Ground-state conditions on ⟨X⟩ for the transverse-field Ising antiferromagnet on the Union Jack lattice, J = (1, 1), h = 2

Spins 1/2 with Pauli matrices X, Y, Z sit on the infinite Union Jack lattice (the dual of the tiling 4.8²). Its 2D cell has two sites (A, B), and A(1,0) is A shifted by (1,0) cells. Each cell's six bonds form two symmetry classes:
class 1, J₁ = 1: A–A(1,0), A–A(0,1) (making a connected net)
class 2, J₂ = 1: A–B, A–B(1,0), A–B(0,−1), A–B(1,−1) (making a connected net)
H = Σ J ZᵢZⱼ − h Σ Xᵢ counts each bond once, with h = 2. Bound x(A), the mean of ⟨X⟩ over the A sites, from both sides, for every periodic state that has the least energy per site, e.

Bounds and ranges are rounded outwards (lower ends down, upper ends up). Widths and percentages come from the printed numbers.

Let z₁, z₂ be the means of ⟨ZZ⟩ over each class and x(A), x(B) those of ⟨X⟩ over each letter's sites. Then e = z₁ + 2z₂ − x(A) − x(B). A ground state is stationary, ⟨[H, O]⟩ = 0 for any local O. It is also stable, ⟨P†[H, P]⟩ ≥ 0, as no local operator P can lower its energy (Bratteli–Kishimoto–Robinson). Both conditions are linear in the state, so they survive averaging over symmetries.

Call A site 0 and its neighbours A(1,0), A(−1,0), A(0,1), A(0,−1), B, B(1,0), B(0,−1), B(1,−1) sites 1 to 8. Then
  [H, Z₀]/2i = 2Y₀
  [H, Y₀]/2i = −2Z₀ − X₀Z₁ − X₀Z₂ − X₀Z₃ − X₀Z₄ − X₀Z₅ − X₀Z₆ − X₀Z₇ − X₀Z₈
For P = aZ₀ + ibY₀, stability reads a²(2x(A)) + 2ab(2) + b²(2x(A) − 4z₁ − 4z₂) ≥ 0 for all real a and b. So x(A) > 0 and, since |⟨ZZ⟩| ≤ 1, the determinant gives 2x(A)² + 8x(A) ≥ 2. That alone proves x(A) ≥ 0.236.
Stationarity of Y₀Z₁, with equivalent strings merged, is
  −x(A) + 2⟨Y₀Y₁⟩ − 2z₁ − ⟨X₀Z₁Z₂⟩ − 2⟨X₀Z₁Z₃⟩ − 2⟨X₀Z₁Z₅⟩ − 2⟨X₀Z₁Z₆⟩ = 0.

Any state bounds e from above. These repeat a unit along the given cell vectors, perhaps with commuting or disjoint gates on top, so that interval arithmetic can evaluate them on the infinite lattice.
optimized unit | repeated by | e ≤
four unentangled spins | (1,1) (1,−1) | −2.25 + 10⁻⁶
four spins with 12 commuting gates exp(−iθSᶻSᶻ), one a bond, in local axes | (1,1) (1,−1) | −2.3036
one 16-site cluster | (2,2) (2,−2) | −2.2920
one 16-site cluster joined by three 4-site gates | (2,2) (2,−2) | −2.3115

The matrix ⟨P†Q⟩ over any list of operators is positive semidefinite in every state. A ground state averaged over symmetries keeps its energy, so entries can be equated under translations and 8 point operations, and many vanish or coincide by spin symmetries and time reversal. Optimizing over the remaining entries, or moments, is a semidefinite program, whose dual certificate is verified in interval arithmetic. Lists are centred on A and B, with 1 included, and reach is the sum of an operator's sites' distances from the centre, in bonds. This positivity uses X, Y, Z to reach 2 (75+63); H's own bond strings to reach 4 (56+48); other Pauli strings on bonds to reach 2 (128+64). Stability uses X, Y, Z to reach 2 (75+63); bond strings to reach 1 (72+36). The equations come from those short products O of two listed operators whose commutator needs no new moment. Each row minimizes and maximizes x(A), and also e where no trial energy is assumed.
row | constraints | moments | equations | x(A) | width, of the possible 2 | e | seconds for x(A)
1 | positivity, and e at most the unentangled state's | 618 | 0 | 0.334 to 0.942 | 30% | ≥ −2.3383 | 1
2 | positivity, and e at most the best trial state's | 618 | 0 | 0.489 to 0.841 | 18% | ≥ −2.3383 | 1
3 | positivity and stationarity, with no trial state | 618 | 14 | −0.926 to 0.924 | 93% | −2.3365 to 3.3706 | 0.7
4 | row 3, and stability for P on one site | 618 | 14 | 0.491 to 0.910 | 21% | −2.3365 to −2.0160 | 1
5 | row 3, and stability for sums of one-site operators | 685 | 31 | 0.518 to 0.888 | 19% | −2.3358 to −2.1480 | 1
6 | row 5, with bond strings in those sums | 1393 | 144 | 0.592 to 0.882 | 15% | −2.3350 to −2.2343 | 4
7 | row 6 without stationarity | 1393 | 0 | 0.584 to 0.899 | 16% | −2.3380 to −2.2239 | 4
8 | row 6, and e at most the best trial state's | 1393 | 144 | 0.592 to 0.783 | 9.6% | ≥ −2.3350 | 5
9 | row 8 with longer lists | 3245 | 144 | 0.606 to 0.741 | 6.8% | ≥ −2.3240 | 47

Row 9 takes X, Y, Z to reach 3 (147+135); products of spins two steps apart to reach 2 (324+162) for positivity. The trial energy alone (row 2) leaves a window of 0.352, stability and stationarity alone (row 6) leave 0.29, and together (row 8) they leave 0.191. With no wavefunction at all, the conditions prove e ≤ −2.2343, which is weaker than even the unentangled state.

The rows' certificates aren't printed. Row 9 gives the best lower bound on e, and a trial state the best upper one. So −2.3240 ≤ e ≤ −2.3115, which is 0.0615 to 0.0740 below the unentangled state's −2.25. Diagonalizing 16 sites with periods (2,2) (2,−2) gives an uncertified −2.3319, which the lower bound rules out for the infinite lattice.
The result is 0.606 ≤ x(A) ≤ 0.741, from row 9. The unentangled state has 0.500, which is ruled out, and the best trial state has 0.628. Row 8 also bounds other symmetry-averaged means:
mean | proved range
z₁ | −0.618 to −0.314
z₂ | −0.151 to −0.065
x(B) | 0.914 to 0.976
ZZ on A–A(1,1) (2 steps apart) | 0.309 to 0.619
ZZ on A–B(−1,0) (2 steps apart) | −0.069 to 0.037
ZZ on A–B(−1,1) (3 steps apart) | −0.108 to 0.057

At other fields, row 6 needs no trial state to give:
h | x(A) | e | width of e's range, relative to its lower end
0.5 | 0.156 to 0.743 | −1.2784 to −0.7815 | 39%
1 | 0.311 to 0.798 | −1.5942 to −1.2831 | 20%
1.5 | 0.453 to 0.844 | −1.9468 to −1.7605 | 9.6%
2.5 | 0.724 to 0.910 | −2.7577 to −2.7101 | 1.7%
3 | 0.838 to 0.931 | −3.2098 to −3.1878 | 0.69%
4 | 0.943 to 0.957 | −4.1586 to −4.1529 | 0.14%